Where are the electrons of Bi¹⁵⁺?

The bismuth ion Bi¹⁵⁺ has 68 electrons and a fixed nucleus, with H = Σᵢ(−½∇ᵢ² − 83/rᵢ) + W (continuum, nonrelativistic, atomic units), where W sums 1/rᵢⱼ over 2278 pairs. Let n count the electrons within R of the nucleus. Bound ⟨n⟩ in an exact ground state, of energy E, for R = 0.024, 0.084, 0.23, 0.71 and 1.2 bohr.

Bounds are rounded outwards (lower ones down, upper ones up). The gap and percentages come from the printed numbers.

The Hartree–Fock determinant [Xe] 4f¹⁴ ¹S gives E ≤ −20025. So for any number t, a lower bound L on H + tn gives, in the ground state, t⟨n⟩ ≥ L − E ≥ L + 20025. Smearing the 68 electrons to Gaussians of width s lowers their repulsion, and their difference from a screening charge (charges q shaped like exp(−r²/a²)) has a positive Coulomb energy. Dropping that square gives Onsager's inequality W ≥ Σᵢu(rᵢ) − D, with u(r) = maxₛ[Σq erf(r/√(a² + s²))/r − 1/(√(2π)s)] and D = ΣΣqq′/√(π(a² + a′²)). That leaves independent electrons, whose lowest levels we add up. At t = 0, (q, a) = (3.4, 0.024), (13.6, 0.088), (28.9, 0.26), (21.9, 0.57) gives D ≤ 7130.17 (the unrounded sum of self-energies near 192, 839, 1282, 336 and cross terms near 572, 425, 147, 1616, 583, 1140). At a few radii, with one term for each Gaussian and the smeared electron's self-energy last, adding the terms as rounded:

r | best s | u(r) | screened charge 83 − ru
0.01 | 0.013 | 135 + 172 + 125 + 43 − 31 = 444 | 78.6
0.03 | 0.018 | 96 + 165 + 125 + 43 − 22 = 407 | 70.8
0.1 | 0.037 | 34.0 + 117.2 + 118.4 + 42.8 − 10.8 = 301.6 | 52.8
0.3 | 0.087 | 11.3 + 45.3 + 84.6 + 39.3 − 4.6 = 175.9 | 30.2
1 | 0.34 | 3.40 + 13.60 + 28.87 + 21.17 − 1.17 = 65.87 | 17.1

Lower bounds on the filled levels of −½∇² − 83/r + u are 1s² −3015.72, 2s² −523.73, 2p⁶ −506.76, 3s² −135.85, 3p⁶ −127.37, 3d¹⁰ −111.09, 4s² −40.13, 4p⁶ −36.28, 4d¹⁰ −29.05, 4f¹⁴ −19.14, 5s² −15.59, 5p⁶ −14.10, so E ≥ −13238.46 − 7130.17 ≥ −20369. That gap, 344 or 1.7% of the upper bound's size, gets divided by t, so t can't be small, while a large t distorts the atom.

The term tn is a barrier of radius R for t > 0, which bounds the count from below, and a well for t < 0, which bounds it from above. The screening is refitted each time. The table has the best t tried from a round series, and, if that gives information, a smaller and a larger one.

R | t | L | count
0.024 | 700 | −19048 | ≥ 1.3
0.024 | 1500 | −17703 | ≥ 1.5
0.024 | 3000 | −15761 | ≥ 1.4
0.024 | −700 | −21834 | ≤ 2.6
0.024 | −1500 | −23718 | ≤ 2.5
0.024 | −3000 | −28134 | ≤ 2.8
0.084 | 150 | −18932 | ≥ 7.2
0.084 | 300 | −17647 | ≥ 7.9
0.084 | 700 | −15212 | ≥ 6.8
0.084 | −150 | −21973 | ≤ 13.0
0.084 | −300 | −23781 | ≤ 12.6
0.084 | −700 | −29745 | ≤ 13.9
0.23 | 50 | −19003 | ≥ 20.4
0.23 | 100 | −17767 | ≥ 22.5
0.23 | 200 | −15933 | ≥ 20.4
0.23 | −50 | −21882 | ≤ 37.2
0.23 | −100 | −23609 | ≤ 35.9
0.23 | −200 | −27680 | ≤ 38.3
0.71 | 15 | −19489 | ≥ 35.7
0.71 | 30 | −18726 | ≥ 43.3
0.71 | 70 | −17165 | ≥ 40.8
0.71 | −700 | −67671 | ≤ 68.1 (no information)
1.2 | 15 | −19407 | ≥ 41.2
1.2 | 30 | −18567 | ≥ 48.6
1.2 | 70 | −16838 | ≥ 45.5
1.2 | −700 | −67954 | ≤ 68.5 (no information)

For the barrier of height 300 and radius 0.084, (q, a) = (3.1, 0.025), (12.8, 0.1), (32.9, 0.28), (18.9, 0.63) gives D ≤ 6567.88 and, per electron, the lower bounds 1s² −2759.02, 2s² −384.49, 2p⁶ −329.99, 3s² −113.21, 3p⁶ −103.15, 3d¹⁰ −102.16, 4s² −35.46, 4p⁶ −31.83, 4d¹⁰ −27.12, 4f¹⁴ −21.69, 5s² −14.54, 5p⁶ −13.17, so H + tn ≥ −11078.74 − 6567.88 ≥ −17647. Hence ⟨n⟩ ≥ (−17647 + 20025)/300 ≥ 7.9. Keeping the screening of t = 0 would give only 7.7.

For the well of depth 300 and radius 0.084, (q, a) = (2.9, 0.022), (16.2, 0.075), (28.4, 0.26), (20.2, 0.57) gives D ≤ 7815.95 and, per electron, the lower bounds 1s² −3269.04, 2p⁶ −723.13, 2s² −708.16, 3d¹⁰ −149.05, 3s² −149.04, 3p⁶ −139.42, 4s² −42.71, 4p⁶ −38.78, 4d¹⁰ −36.38, 4f¹⁴ −17.34, 5s² −16.34, 5p⁶ −14.83, so H + tn ≥ −15964.60 − 7815.95 ≥ −23781. Hence ⟨n⟩ ≤ (−23781 + 20025)/(−300) ≤ 12.6. Keeping the screening of t = 0 would give only 12.8.

Taking the best rows, and that the count lies between 0 and 68:

R | subshells with ⟨r⟩ < R | determinant's count | certified count | enclosed charge 83 − ⟨n⟩
0.024 | 1s | 2.0 | 1.5 to 2.5 | 80.5 to 81.5
0.084 | 1s 2s 2p | 10.0 | 7.9 to 12.6 | 70.4 to 75.1
0.23 | 1s 2s 2p 3s 3p 3d | 28.2 | 22.5 to 35.9 | 47.1 to 60.5
0.71 | 1s 2s 2p 3s 3p 3d 4s 4p 4d 4f | 60.0 | 43.3 to 68.0 | 15.0 to 39.7
1.2 | 1s 2s 2p 3s 3p 3d 4s 4p 4d 4f 5s 5p | 66.9 | 48.6 to 68.0 | 15.0 to 34.4

The intervals span 50%, 47%, 48%, 41% and 29% of the determinant's counts. On average at most 19.4 electrons lie beyond 1.2 bohr.